Temple and Schur bounds for Fe₄ as a sulfide-bridged cubane

Sites 1, 2, 3 are Fe³⁺ (s = 5/2); site 4 is Fe²⁺ (s = 2). H = Σ J Sᵢ·Sⱼ over 6 bonds (model values, cm⁻¹):
J = 250 on 1–2, 1–3
J = 220 on 2–3
J = 180 on 2–4
J = 150 on 1–4, 3–4
Bound E(S), the lowest energy of total spin S, and find the ground state's spin.

Bounds are rounded outwards (lower ones down, upper ones up), and the squared elements w and the terms of Schur's sum are rounded up. Errors and differences come from the printed numbers.

With S(…) summing spins, H is H₀ = 220 S₂·S₃ + 250 S₁·S(2,3) + 150 S(1,2,3)·S₄ plus V = 30 S₂·S₄. If S(2,3) and S(1,2,3) have spins a and b, H₀ has Kambe's levels ε = −15 a(a+1) + 50 b(b+1) + 75 S(S+1) − 3468.75. Also 30 S₂·S₄ ≥ −30×2×(5/2 + 1) = −210.

By Weyl, a sector's nth level is at least its nth ε − 210; ρ is this bound for n = 2. Its first Kambe state has ⟨H⟩ = η ≥ E, where each bond of V adds J × projection factors × the dot product of the groups it joins. V's squared elements w to other states follow from 6j symbols, and only nonzero ones are listed. Temple gives E ≥ η − Σw/(ρ − η) if η < ρ. The Schur complement gives E ≥ L if L < ρ and Σ w/(ε − 210 − L) ≤ η − L.

S = 1/2, 10 multiplets: (a, b) = (4, 3/2) at ε = −3525, (5, 5/2) at −3425, (3, 3/2) at −3405, (2, 3/2) at −3315, …
  η = −3525 + 30×(−9/2) = −3660, and ρ = −3635.
  To (5, 5/2) at −3425: w = 30²×11/18 = 550
  To (3, 3/2) at −3405: w = 30²×27/7 < 3472
  To (4, 5/2) at −3275: w = 30²×1/2 = 450
  To (3, 5/2) at −3155: w = 30²×2/63 < 28.58
  Temple: E ≥ −3660 − 4500.58/25 ≥ −3840.1, worse than Weyl's −3735.
  Schur: L = −3707.4 works, as 550/72.4 + 3472/92.4 + 450/222.4 + 28.58/342.4 ≤ 7.6 + 37.58 + 2.03 + 0.09 = 47.3 ≤ 47.4.

S = 3/2, 17 multiplets: (a, b) = (3, 1/2) at ε = −3330, (4, 3/2) at −3300, (2, 1/2) at −3240, (5, 5/2) at −3200, …
  η = −3330 + 30×(4/3)×(−3/2) = −3390, and ρ = −3510.
  To (4, 3/2) at −3300: w = 30²×30/7 < 3858
  To (2, 1/2) at −3240: w = 30²×27/4 = 6075
  To (3, 3/2) at −3180: w = 30²×5/2 = 2250
  To (2, 3/2) at −3090: w = 30²×27/28 < 867.9
  Temple fails, as η ≥ ρ.
  Schur: L = −3553.8 works, as 3858/43.8 + 6075/103.8 + 2250/163.8 + 867.9/253.8 ≤ 88.09 + 58.53 + 13.74 + 3.42 = 163.78 ≤ 163.8. Weyl's −3540 is better.

Diagonalization certifies −3685.173 ≤ E(1/2) ≤ −3685.172. Errors from that upper end, relative to η − E ≈ −3660 + 3685.172 = 25.172, with Schur and Ritz keeping the lowest Kambe states exactly:
  Weyl: ≥ −3735 (198%)
  Temple: ≥ −3840.1 (615%)
  1 state: ≥ −3707.4 (88%), ≤ −3660 (100%)
  2 states: ≥ −3705.1 (79%), ≤ −3668.6 (66%)
  3 states: ≥ −3687.7 (10%), ≤ −3683.1 (8.2%)
  5 states: ≥ −3685.40 (0.91%), ≤ −3684.76 (1.6%)
  9 states: ≥ −3685.173 (<0.01%), ≤ −3685.170 (<0.01%)
Second-order perturbation theory, −3660 − 550/100 − 3472/120 − 450/250 − 28.58/370 ≈ −3696.3, is too low by 44% of η − E.

For other spins Weyl gives E(5/2) ≥ −3165 from (3, 1/2), E(7/2) ≥ −2610 from (4, 3/2), E(9/2) ≥ −1835 from (5, 5/2), and no less for the rest. So S = 1/2 is lowest, by between −3540 + 3685.172 = 145.172 and −3390 + 3685.173 = 295.173 cm⁻¹.